The 5fφ level of BH⁵⁺ at R = 1.5 bohr

An electron in ℝ³ has H = −½Δ − 5/r_A − 1/r_B in atomic units, with A and B fixed 1.5 apart. In ξ = (r_A+r_B)/1.5 and η = (r_B−r_A)/1.5, 5fφ has axial angular momentum m = 3, one node in ξ and no node in η. We enclose the 5fφ eigenvalue E.

Bounds are rounded outwards (lower ones down, upper ones up). Gaps and percentages come from the printed numbers, unless stated otherwise.

At R = 0 the level is the 5f state of charge 6, at −18/25. At large R, 5fφ becomes A's n = 5 parabolic state with n₁ = 1, n₂ = 0, at −1/2. The united-atom series −18/25 + (2/175)R² estimates −0.6943, without proof.

With E = −(8/9)p², 2r_Ar_B(H−E) splits into
X = −∂(ξ²−1)∂ + 9/(ξ²−1) + p²(ξ²−1) − 9ξ on ξ > 1 and Y = −∂(1−η²)∂ + 9/(1−η²) + p²(1−η²) − 6η on |η| < 1.
Let α be X's second eigenvalue, and β Y's lowest. Both grow with p, and they cancel at the p of 5fφ. So any p and λ with α ≥ λ ≥ −β prove E ≥ −(8/9)p², and the reverse inequalities prove the reverse.

For a lower bound take p = 0.89 and λ = −12.1, and put ν = 9/2p = 450/89 and x = 1.78(ξ−1). Expand in Laguerre functions, f = x^(3/2) e^(−x/2) Σ cₖLₖ⁽³⁾(x), whose squared norms go as the binomials C(k+3,3). X is the diagonal 3.56(k+2) − ν(ν−1) − 9, plus D†D with D = x d/dx + x/2 − 361/89, minus 8.01/(x+3.56). D†D is a sum of squares that link neighbouring k. The last term is −9/4 plus more squares, since f²x/(x+3.56) is the minimum of (f−d)² + xd²/3.56 over a second series d with coefficients dₖ. Dropping the squares that reach k ≥ 4 can only lower X + 12.1. It leaves a diagonal tail ≥ 1.70 and this form, exact in the proof and rounded here:
−12.54c₀² − 35.92c₁² − 54.19c₂² − 37.18c₃² + (2.556c₀ + 4c₁)² + 4(1.556c₁ + 5c₂)² + 10(0.5562c₂ + 6c₃)² + 2.25(c₀ − d₀)² + 9(c₁ − d₁)² + 22.5(c₂ − d₂)² + 45(c₃ − d₃)² + 2.528(d₀ − d₁)² + 12.64(d₁ − d₂)² + 37.92(d₂ − d₃)².
Gaussian elimination, here and below on the exact form, gives the pivots 4.78 (d₀), −4.81 (c₀), 23.1 (d₁), 14.7 (c₁), 63.5 (d₂), 4.36 (c₂), 53.3 (d₃), 112 (c₃). Each negative one counts an eigenvalue under λ, and with one negative pivot, α ≥ −12.1.

On series Σ (2l+1)uₗPₗ⁽³⁾(η) of associated Legendre functions, Y − 12.1 has the form Σ C(l+3,6)[(2l+1)(l²+l−18.1)uₗ² + 6(l+4)(uₗ−uₗ₊₁)² + 0.7921(l+4)(l+5)(uₗ−uₗ₊₂)²/(2l+3)]. Dropping the squares that reach l ≥ 7 leaves a tail ≥ 37.9 and this symmetric 4×4 band matrix:
l | diagonal | to l+1 | to l+2 | pivot
3 | 4.229 | −42 | −4.929 | 4.23
4 | 534.0 | −336 | −36.29 | 117
5 | 5518 | −1512 | – | 4244
6 | 27647 | – | – | 27009
With no negative pivot, β ≥ 12.1 and E ≥ −(8/9)(0.89)² ≥ −0.7041.

For an upper bound keep every square, but set the coefficients with k ≥ 4 or l ≥ 7 to zero, which can only raise α and β. At p = 0.885, λ = −12.25 and ν = 300/59, X + 12.25 gives
−12.69c₀² − 36.60c₁² − 56.10c₂² − 41.40c₃² + (2.585c₀ + 4c₁)² + 4(1.585c₁ + 5c₂)² + 10(0.5847c₂ + 6c₃)² + 20(−0.4153c₃)² + 2.25(c₀ − d₀)² + 9(c₁ − d₁)² + 22.5(c₂ − d₂)² + 45(c₃ − d₃)² + 2.542(d₀ − d₁)² + 12.71(d₁ − d₂)² + 38.14(d₂ − d₃)² + 88.98d₃²,
with pivots 4.79 (d₀), −4.82 (c₀), 23.2 (d₁), 14.9 (c₁), 63.7 (d₂), 1.05 (c₂), 121 (d₃), −963 (c₃), so α < −12.25. Y − 12.25 gives Σ C(l+3,6)[(2l+1)(l²+l−18.25)uₗ² + 6(l+4)(uₗ−uₗ₊₁)² + 0.783225(l+4)(l+5)(uₗ−uₗ₊₂)²/(2l+3)], which is about −3.5 at (u₃, u₄, u₅, u₆) = (10, 1, 0, 0). So β < 12.25 and E < −0.6962.

Keeping N Laguerre and L Legendre terms, and tuning p, gives these bounds on E. The spreads are the distances between the two bounds on α, and on β, at the true p.
N | L | α spread | β spread | lower | upper | gap/(−E) | time
0 | 0 | – | – | −1.37 | none | – | 6 ms
3 | 2 | 2 | 1 | −0.777 | −0.696 | 12% | 8 ms
4 | 4 | 0.001 | 0.0009 | −0.699876 | −0.699810 | 0.0094% | 10 ms
5 | 6 | 6×10⁻⁵ | 7×10⁻⁸ | −0.6998322 | −0.6998302 | 0.00029% | 9 ms
6 | 6 | 5×10⁻⁶ | 7×10⁻⁸ | −0.69983140 | −0.69983121 | 2.7×10⁻⁵% | 8 ms
8 | 6 | 1×10⁻⁷ | 7×10⁻⁸ | −0.6998313154 | −0.6998313091 | 9.0×10⁻⁷% | 9 ms
The first row, with no squares, solves 12p + 4.5/p − 20.25/p² = 5.25. With long cuts but one whole group of squares omitted, the bound is −0.944 without D†D (35% too low), −0.923 without 6(1−η) (32% too low), −0.743 without the differences of the dₖ (6.2% too low) and −0.724 without p²(1−η²) (3.5% too low). The estimate −0.6943 was 0.79% too high.

Uncertified, the eigenfunctions of X and Y for 5fφ have ⟨ξ⟩ = 4.527, ⟨ξ²⟩ = 27.26, ⟨η⟩ = 0.164 and ⟨η²⟩ = 0.131. So ⟨1/r_A⟩ = (4/3)(4.527 + 0.164)/(27.26 − 0.131) = 0.231, ⟨1/r_B⟩ = (4/3)(4.527 − 0.164)/(27.26 − 0.131) = 0.214. Their unrounded values give ⟨−½Δ⟩ = 0.667 and, by the virial theorem, dE/dR = 0.022.

Changing B's charge at R = 1.5, cuts that reach a gap of 0.01% before rounding give:
Z_B | p | N | L | E
0 | 0.75 | 5 | 4 | [−0.50004, −0.49999]
0.25 | 0.78 | 5 | 4 | [−0.54724, −0.54719]
0.5 | 0.82 | 5 | 4 | [−0.59629, −0.59624]
0.75 | 0.85 | 5 | 4 | [−0.64717, −0.64713]
1 | 0.89 | 4 | 4 | [−0.69988, −0.69981]
1.25 | 0.92 | 4 | 4 | [−0.75438, −0.75430]
1.5 | 0.95 | 4 | 4 | [−0.81066, −0.81059]